Ground-state bootstrap of a soft mode with two components

On the whole of ℝ², with ħ = 1, H = ½(p_x² + p_y²) + V and
  V = −(x² + y²) − 0.25(x² + y²)² − 3x²y² + 0.25(x² + y²)³.
Bound the ground energy E₀ on both sides.

Bounds, including derived ones, are rounded outwards (lower ones down, upper ones up). Widths and growth factors come from the printed numbers, and keep two significant digits.

Expanded, V = 0.25x⁶ + 0.75x⁴y² + 0.75x²y⁴ + 0.25y⁶ − 0.25x⁴ − 3.5x²y² − 0.25y⁴ − x² − y². The ground state is invariant under y → −y, x → −x and (x, y) → (y, x). The partial derivatives of V are
  V_x = 1.5x⁵ + 3x³y² + 1.5xy⁴ − x³ − 7xy² − 2x
  V_y = 1.5x⁴y + 3x²y³ + 1.5y⁵ − 7x²y − y³ − 2y
Stationarity, ⟨[H, O]⟩ = 0, gives
  O = xp_x: ⟨p_x²⟩ = 1.5⟨x⁶⟩ + 3⟨x⁴y²⟩ + 1.5⟨x²y⁴⟩ − ⟨x⁴⟩ − 7⟨x²y²⟩ − 2⟨x²⟩
So E₀ = ⟨ε⟩, with ε = x⁶ + 3x⁴y² + 3x²y⁴ + y⁶ − 0.75x⁴ − 10.5x²y² − 0.75y⁴ − 2x² − 2y².

Every state has ⟨O†O⟩ ≥ 0, and the ground state also has ⟨O†[H, O]⟩ ≥ 0, as O cannot lower its energy. For O = ∂_x + W, with a polynomial W, these are ⟨P⟩ ≥ 0 and ⟨N⟩ ≥ 0, where
  P = xV_x + W² − W_x, N = ½V_xx − 2WV_x + 0.5|∇W|², and likewise in the other variables.

From below:
  O = ∂_x − 0.9x + 0.7x³ + 0.2xy²: P₁ = 1.99x⁶ + 3.28x⁴y² + 1.54x²y⁴ − 2.26x⁴ − 7.36x²y² − 3.29x² − 0.2y² + 0.9
  O = ∂_y − 0.9y + 0.2x²y + 0.7y³: P₂ = 1.54x⁴y² + 3.28x²y⁴ + 1.99y⁶ − 7.36x²y² − 2.26y⁴ − 0.2x² − 3.29y² + 0.9
  ε − 0.5P₁ − 0.5P₂ = 0.005x⁶ + 0.59x⁴y² + 0.59x²y⁴ + 0.005y⁶ + 0.38x⁴ − 3.14x²y² + 0.38y⁴ − 0.255x² − 0.255y² − 0.9
This equals −3.1 + Σ vᵀGv, where the positive pivots of G's Gaussian elimination show that it is a sum of squares:
  v = (y², x², 1), G = [0.4166, 0.1, −0.7425; 0.1, 0.4166, −0.7425; −0.7425, −0.7425, 2.2], pivots ≈ 0.42, 0.39, 0.066
  v = (xy², x³, x), G = [0.5746, 0.0075, −0.835; 0.0075, 0.005, −0.0183; −0.835, −0.0183, 1.23], pivots ≈ 0.57, 0.0049, 0.0054
  v = (y³, x²y, y), G = [0.005, 0.0077, −0.0183; 0.0077, 0.575, −0.835; −0.0183, −0.835, 1.23], pivots ≈ 0.0050, 0.56, 0.0071
Hence E₀ ≥ −3.1.

From above:
  O = ∂_x + 2x: N₃ = −6x⁶ − 12x⁴y² − 6x²y⁴ + 7.75x⁴ + 32.5x²y² + 0.75y⁴ + 6.5x² − 3.5y² + 1
  O = ∂_y + 2y: N₄ = −6x⁴y² − 12x²y⁴ − 6y⁶ + 0.75x⁴ + 32.5x²y² + 7.75y⁴ − 3.5x² + 6.5y² + 1
  −ε − 0.19N₃ − 0.19N₄ = 0.14x⁶ + 0.42x⁴y² + 0.42x²y⁴ + 0.14y⁶ − 0.865x⁴ − 1.85x²y² − 0.865y⁴ + 1.43x² + 1.43y² − 0.38
This equals −0.45 + Σ vᵀGv:
  v = (y², 1), G = [0.007, −0.01; −0.01, 0.07], pivots ≈ 0.0070, 0.056
  v = (xy², x³, x), G = [0.156, 0.1295, −0.458; 0.1295, 0.14, −0.4325; −0.458, −0.4325, 1.43], pivots ≈ 0.16, 0.032, 0.0012
  v = (y³, x²y, y), G = [0.14, 0.132, −0.436; 0.132, 0.161, −0.467; −0.436, −0.467, 1.45], pivots ≈ 0.14, 0.037, 0.0066
Hence E₀ ≤ 0.45.

From below:
  O = ∂_x − 1.8x + 1.2x³ + 0.1xy²: P₅ = 2.94x⁶ + 3.24x⁴y² + 1.51x²y⁴ − 5.32x⁴ − 7.36x²y² − 2.36x² − 0.1y² + 1.8
  O = ∂_x − 1.4x + 1.4x³ − 0.6xy²: N₆ = −4.2x⁸ − 6.6x⁶y² − 0.6x⁴y⁴ + 1.8x²y⁶ + 7x⁶ + 26.8x⁴y² − 4.2x²y⁴ + 15.37x⁴ − 19.3x²y² + 0.93y⁴ − 12.98x² − 2.66y² − 0.02
  O = ∂_y − 1.8y + 0.1x²y + 1.2y³: P₇ = 1.51x⁴y² + 3.24x²y⁴ + 2.94y⁶ − 7.36x²y² − 5.32y⁴ − 0.1x² − 2.36y² + 1.8
  O = ∂_y − 1.4y − 0.6x²y + 1.4y³: N₈ = 1.8x⁶y² − 0.6x⁴y⁴ − 6.6x²y⁶ − 4.2y⁸ − 4.2x⁴y² + 26.8x²y⁴ + 7y⁶ + 0.93x⁴ − 19.3x²y² + 15.37y⁴ − 2.66x² − 12.98y² − 0.02
  ε − 0.54P₅ − 0.02N₆ − 0.54P₇ − 0.02N₈ = 0.084x⁸ + 0.096x⁶y² + 0.024x⁴y⁴ + 0.096x²y⁶ + 0.084y⁸ − 0.7276x⁶ − 0.017x⁴y² − 0.017x²y⁴ − 0.7276y⁶ + 1.7968x⁴ − 1.7792x²y² + 1.7968y⁴ − 0.3588x² − 0.3588y² − 1.9432
This equals −2.06 + vᵀGv:
  v = (x²y² + y⁴, x⁴ − y⁴, y², x², 1), G = [0.096, 0.048, −0.2, −0.1723, 0.09; 0.048, 0.084, 0.1638, −0.3638, 0.05; −0.2, 0.1638, 1.7168, −0.9796, −0.1794; −0.1723, −0.3638, −0.9796, 1.6968, −0.1794; 0.09, 0.05, −0.1794, −0.1794, 0.1168], pivots ≈ 0.096, 0.060, 0.14, 0.0038, 0.020
Hence E₀ ≥ −2.06.

Give weight 1 to x and y and weight 3 to each momentum. Both conditions, for all O up to a total weight, and stationarity, for products of two such O, form a semidefinite program in the moments. Its least and greatest ⟨H⟩ bound E₀, and its duals are checked exactly. The width between the bounds is relative to the zero-point energy, E₀ − min V ≈ 3.98.

constraints | free moments | lower | upper | width | seconds
⟨V⟩ with position moments only | 5 | −5.2623 | none | — | 0.03
weight 3, without ⟨O†[H, O]⟩ ≥ 0 | 5 | −3.00 | none | — | 0.04
weight 3 (12 operators) | 7 | −3.00 | 0.25 | 0.82 | 0.09
weight 4 (21 operators) | 12 | −1.60 | −0.29 | 0.33 | 0.2
weight 5 (33 operators) | 18 | −1.40 | −0.85 | 0.14 | 0.2
weight 6 (51 operators) | 24 | −1.290 | −0.91 | 0.095 | 0.3
weight 7 (75 operators) | 33 | −1.27892 | −1.231 | 0.012 | 0.5
weight 8 (105 operators) | 42 | −1.278474 | −1.2742 | 0.0011 | 1
weight 9 (145 operators) | 53 | −1.27845946 | −1.2784515 | 2.0×10⁻⁶ | 2
weight 10 (195 operators) | 65 | −1.27845924 | −1.27845917 | 1.8×10⁻⁸ | 4

Trial states give E₀ ≤ −1.249 (Hartree product) and E₀ ≤ −1.27845915 (60 oscillator states a variable). The bootstrap's upper bound passes the first at weight 8.

With constraints left out at weight 8, each bound's distance from the opposite end of the best interval, [−1.27845924, −1.27845917], grows by the factor in brackets:

restriction | lower | upper
no product of two momenta | −1.2811 (×180) | −1.04 (×56)
no O above weight 3 mixes variables | −1.351 (×4900) | −0.94 (×79)
⟨O†O⟩ only without momenta | −1.27877 (×21) | −1.16 (×28)
⟨O†[H, O]⟩ ≥ 0 only to weight 7, stationarity kept | −1.278534 (×5.0) | −1.2697 (×2.1)
⟨O†O⟩ only to weight 7 | −1.27863 (×12) | −1.253 (×6.0)

The same constraints bound other means. The further columns are uncertified.

mean of | certified at weight 8 | a loose optimum at weight 3, without ⟨O†[H, O]⟩ ≥ 0 | Hartree product state
x² | [1.0009, 1.0030] | 1.42 | 0.99
x²y² | [0.9960, 0.9998] | 2.01 | 0.98
x⁴ | [1.5947, 1.5990] | 2.01 | 1.56
p_x² | [1.1129, 1.1220] | 1.18 | 1.11

O = x − 0.15x³ has zero mean, ⟨O[H, O]⟩ ≤ 0.2111 and ⟨O²⟩ ≥ 0.5934, so E₁ − E₀ ≤ 0.356 (diagonalization gives 0.308). The variance of x is at least 1, so the dipole sum rule makes its polarizability at least 4 × 1² ≥ 4.000. The harmonic approximation min V + ½Σω, with min V ≈ −5.262 and ω ≈ 4.31, 5.73, gives −0.242, which is provably too high.